A wire network of seven cells at flux 3/10 per square

· · 1 ·
1 1 1 2
3 4 5 ·
· 6 7 ·

Equal digits mark the unit squares of one cell, and thin wires follow the cells' outlines. With f = 3/10 flux quanta per square, bound the lowest eigenvalue λ of (−i d/ds − a)², where a is the vector potential along a wire and junctions are Kirchhoff. In a superconductor, λ sets the Little–Parks shift of Tc.

Bounds are rounded outwards (lower ones down, upper ones up). Percentages come from the printed bounds.

From the picture's lower left corner, the junctions are at A(3, 3), B(0, 2), C(1, 2), D(2, 2), E(3, 2), F(1, 1), G(2, 1), H(3, 1), I(2, 0). A ring of length P whose flux is δ from an integer costs at least (2πδ/P)². Share out each wire's kinetic energy among rings:

cells enclosed | wires | P | flux | level | share | share×level ≥
2 | AE AE′ | 4 | 3/10 | 9π²/400 | 1/4 | 0.0555
3 | BC BF CF | 4 | 3/10 | 9π²/400 | 1/4 | 0.0555
6 | FG FI GI | 4 | 3/10 | 9π²/400 | 1/4 | 0.0555
1, 2 | AB AE′ BC CD DE | 12 | 3/2 | π²/144 | 1/4 | 0.0171
1, 3 | AB AE BF CD CF DE | 12 | 3/2 | π²/144 | 1/4 | 0.0171
1, 5 | AB AE BC CD DG EH GH | 12 | 3/2 | π²/144 | 1/2 | 0.0342
5, 7 | DE DG EH GI HI | 6 | 3/5 | 4π²/225 | 1/4 | 0.0438
6, 7 | FG FI GH HI | 6 | 3/5 | 4π²/225 | 1/4 | 0.0438

No wire's shares may exceed 1 in all, and each wire collects share×level from every ring through it. The phase θ is for later.

wire | cells beside it | ℓ | θ = 2πf∫x dy | share used | cost per probability
AB | 1 | 6 | 3π/5 | 1 | 0.0171 + 0.0171 + 0.0342 = 0.0684
AE | 1, 2 | 1 | −9π/5 | 1 | 0.0555 + 0.0171 + 0.0342 = 0.1068
AE′ | 2 | 3 | −12π/5 | 1/2 | 0.0555 + 0.0171 = 0.0726
BC | 1, 3 | 1 | 0 | 1 | 0.0555 + 0.0171 + 0.0342 = 0.1068
BF | 3 | 2 | 0 | 1/2 | 0.0555 + 0.0171 = 0.0726
CD | 1, 4 | 1 | 0 | 1 | 0.0171 + 0.0171 + 0.0342 = 0.0684
CF | 3, 4 | 1 | −3π/5 | 1/2 | 0.0555 + 0.0171 = 0.0726
DE | 1, 5 | 1 | 0 | 3/4 | 0.0171 + 0.0171 + 0.0438 = 0.0780
DG | 4, 5 | 1 | −6π/5 | 3/4 | 0.0342 + 0.0438 = 0.0780
EH | 5 | 1 | −9π/5 | 3/4 | 0.0342 + 0.0438 = 0.0780
FG | 4, 6 | 1 | 0 | 1/2 | 0.0555 + 0.0438 = 0.0993
FI | 6 | 2 | −3π/5 | 1/2 | 0.0555 + 0.0438 = 0.0993
GH | 5, 7 | 1 | 0 | 3/4 | 0.0342 + 0.0438 = 0.0780
GI | 6, 7 | 1 | −6π/5 | 1/2 | 0.0555 + 0.0438 = 0.0993
HI | 7 | 2 | −9π/5 | 1/2 | 0.0438 + 0.0438 = 0.0876

The cheapest wire bounds the whole, so λ ≥ 0.0684, set by AB and CD. From above, London's trial state has constant modulus. If its phase winds (1, 0, 0, 1, 0, 0, 0) times around the cells, its loop currents 2πj obey Kirchhoff's equations, with lengths as resistances and winding − flux as the source:

10j₁ − j₂ − j₃ − j₄ − j₅ = 1 − 6/5
−j₁ + 4j₂ = −3/10
−j₁ + 4j₃ − j₄ = −3/10
−j₁ − j₃ + 4j₄ − j₅ − j₆ = 1 − 3/10
−j₁ − j₄ + 4j₅ − j₇ = −3/10
−j₄ + 4j₆ − j₇ = −3/10
−j₅ − j₆ + 4j₇ = −3/10

Thus j ≈ (−0.0305, −0.0826, −0.0540, 0.1145, −0.0826, −0.0750, −0.1144), and Σj×(right side) ≈ 0.2088. Times 4π², over the total length 25, this gives λ ≤ 0.3298. The windings (1, 0, 0, 0, 1, 0, 0) give the next-lowest value, 0.3849.

Solving on each wire gives an exact count. The levels below k² number Σ⌊kℓ/π⌋ plus the negative pivots of the Hermitian matrix with diagonal Σ cot kℓ and off-diagonals −Σexp(iθ)/sin kℓ.

Here every kℓ is below π, so only the pivots count.

k | pivots, A to I | count
0.3693 | 2.33, 2.26, 4.35, 5.99, 2.26, 2.77, 7.61, 0.126, 1.59 | 0
0.3694 | 2.33, 2.25, 4.35, 5.98, 2.25, 2.74, 7.61, 0.054, −0.624 | 1

The count gives 0.136382 ≤ λ ≤ 0.136457. The rings reach 50% of that upper bound, and London's exceeds it by 142%.

The three methods at this and other fields:

flux f | rings' bound, best shares | λ | London's bound | windings
1/20 | 0.0164 | 0.0263 to 0.0264 | 0.0270 | (0, 0, 0, 0, 0, 0, 0)
1/10 | 0.0374 | 0.0742 to 0.0743 | 0.0779 | (1, 0, 0, 0, 0, 0, 0)
1/5 | 0.0393 | 0.104 to 0.105 | 0.186 | (1, 0, 0, 0, 0, 0, 0)
3/10 | 0.0685 | 0.136382 to 0.136457 | 0.330 | (1, 0, 0, 1, 0, 0, 0)
2/5 | 0.0578 | 0.149 to 0.150 | 0.406 | (2, 0, 0, 1, 0, 0, 1)
1/2 | 0.0685 | 0.148 to 0.149 | 0.436 | (2, 0, 1, 0, 1, 1, 0)